A strict-correlation bound on the ground state of three electrons hopping on 5 sites of a simple cubic lattice

A finite lattice model has three spin-½ electrons, at most two per site. The sites are A (0,0,0), B (1,0,0), C (0,1,0), D (0,0,1), E (1,0,1). The Coulomb pair energy 100/r is rounded to w = 100, 71, 58 at squared distances r² = 1, 2, 3. A pair on one site has w = 150. A neutralizing background, −(3/5)Σ_j w_ij, gives the rounded site energies v = A −313, B −295, C −270, D −295, E −287. With n_i counting the particles on site i, the Hamiltonian is Ĥ = T + Σ v_i n_i + W, where W is the total repulsion and T hops with amplitude −t = −5 along the bonds AB, AC, AD, BE, DE. E₀ is its lowest eigenvalue.

Bounds are rounded outwards (lower ones down, upper ones up). Gaps come from the printed numbers.

The pair energies are
    A   B   C   D   E
A 150 100 100 100  71
B     150  71  71 100
C         150  71  58
D             150 100
E                 150

Upper bounds. Without hopping, the best configuration (list of occupied sites) is BCD, with repulsion 71 + 71 + 71 = 213 and site energy −860, so E₀ ≤ −647. A trial vector from diagonalizing 50 states of least |S_z| gives E₀ ≤ −653.01, with ⟨n⟩ = A 0.26, B 0.79, C 0.90, D 0.79, E 0.25 (rounding makes them total 2.99). Gaps are relative to the 6.01 that hopping gains.

Lower bounds. For any potential u, Ĥ = (T + Σ (v_i + u_i) n_i) + (W − Σ u_i n_i). The first part describes free fermions, and is at least the sum of its lowest filled levels, which are rounded down here. The second is classical, and is at least its minimum over the 30 configurations.
1. Take u = 0. The filled levels sum to −2·316.12 − 297.03 = −929.27. The classical minimum is 213, at BCD. So E₀ ≥ −716.27 (gap 1053%).
2. Take u = −v, which leaves bare hopping. The filled levels sum to −2·10.68 − 3.32 = −24.68. The classical minimum is 213 − 860 = −647, at BCD. So E₀ ≥ −671.68 (gap 311%).
3. Take the mean field of the trial occupations, Σ_{j≠i} w_ij ⟨n_j⟩ + 75⟨n_i⟩, rounded and shifted: u = (65, 10, 0, 10, 27). The filled levels sum to −2·288.08 − 285.00 = −861.16. The classical minimum is 292 − 157 = 135, at AAE. So E₀ ≥ −726.16 (gap 1217%).
4. Maximize over u, which is Kohn–Sham theory with the strictly correlated functional, and round: u = (51, 29, 0, 29, 23). The filled levels sum to −2·275.68 − 270.86 = −822.22. The classical minimum is 229 − 74 = 155, at ACE (tied with BCD). So E₀ ≥ −667.22 (gap 236%).

Before u is rounded, mixtures of the free ground states and of the classical minima share one density, A 0.50, B 0.50, C 1.00, D 0.50, E 0.50 (uncertified). The determinant of the filled levels is itself a trial state, with energy at most −622.3, which is worse than not hopping at all. The gap of 14.21 has two sources: the trial vector lies 9.37 above step 4's sum of levels and 4.84 above its classical minimum. Eight of the vector's likeliest configurations are
configuration | repulsion W | Σu | W − Σu above its minimum | probability
BCD | 71 + 71 + 71 = 213 | 58 | 0 | 0.645
ACE | 100 + 71 + 58 = 229 | 74 | 0 | 0.115
ABD | 100 + 100 + 71 = 271 | 109 | 7 | 0.064
BCE | 71 + 100 + 58 = 229 | 52 | 22 | 0.050
CDE | 71 + 58 + 100 = 229 | 52 | 22 | 0.050
ABC | 100 + 100 + 71 = 271 | 80 | 36 | 0.018
ACD | 100 + 100 + 71 = 271 | 80 | 36 | 0.018
ABE | 100 + 71 + 100 = 271 | 103 | 13 | 0.012

Changing the hopping, with u optimized anew and each gap relative to that hopping's gain:
t | E₀ ≥, with u = 0 | E₀ ≥, best u | E₀ ≤ | gap
2 | −709.6 | −653.50 | −647.84 | 674%
5 | −716.3 | −667.22 | −653.01 | 236%
20 | −776.2 | −738.17 | −713.79 | 37%
50 | −918.3 | −884.25 | −856.90 | 13%
200 | −1654.9 | −1622.96 | −1593.66 | 3.1%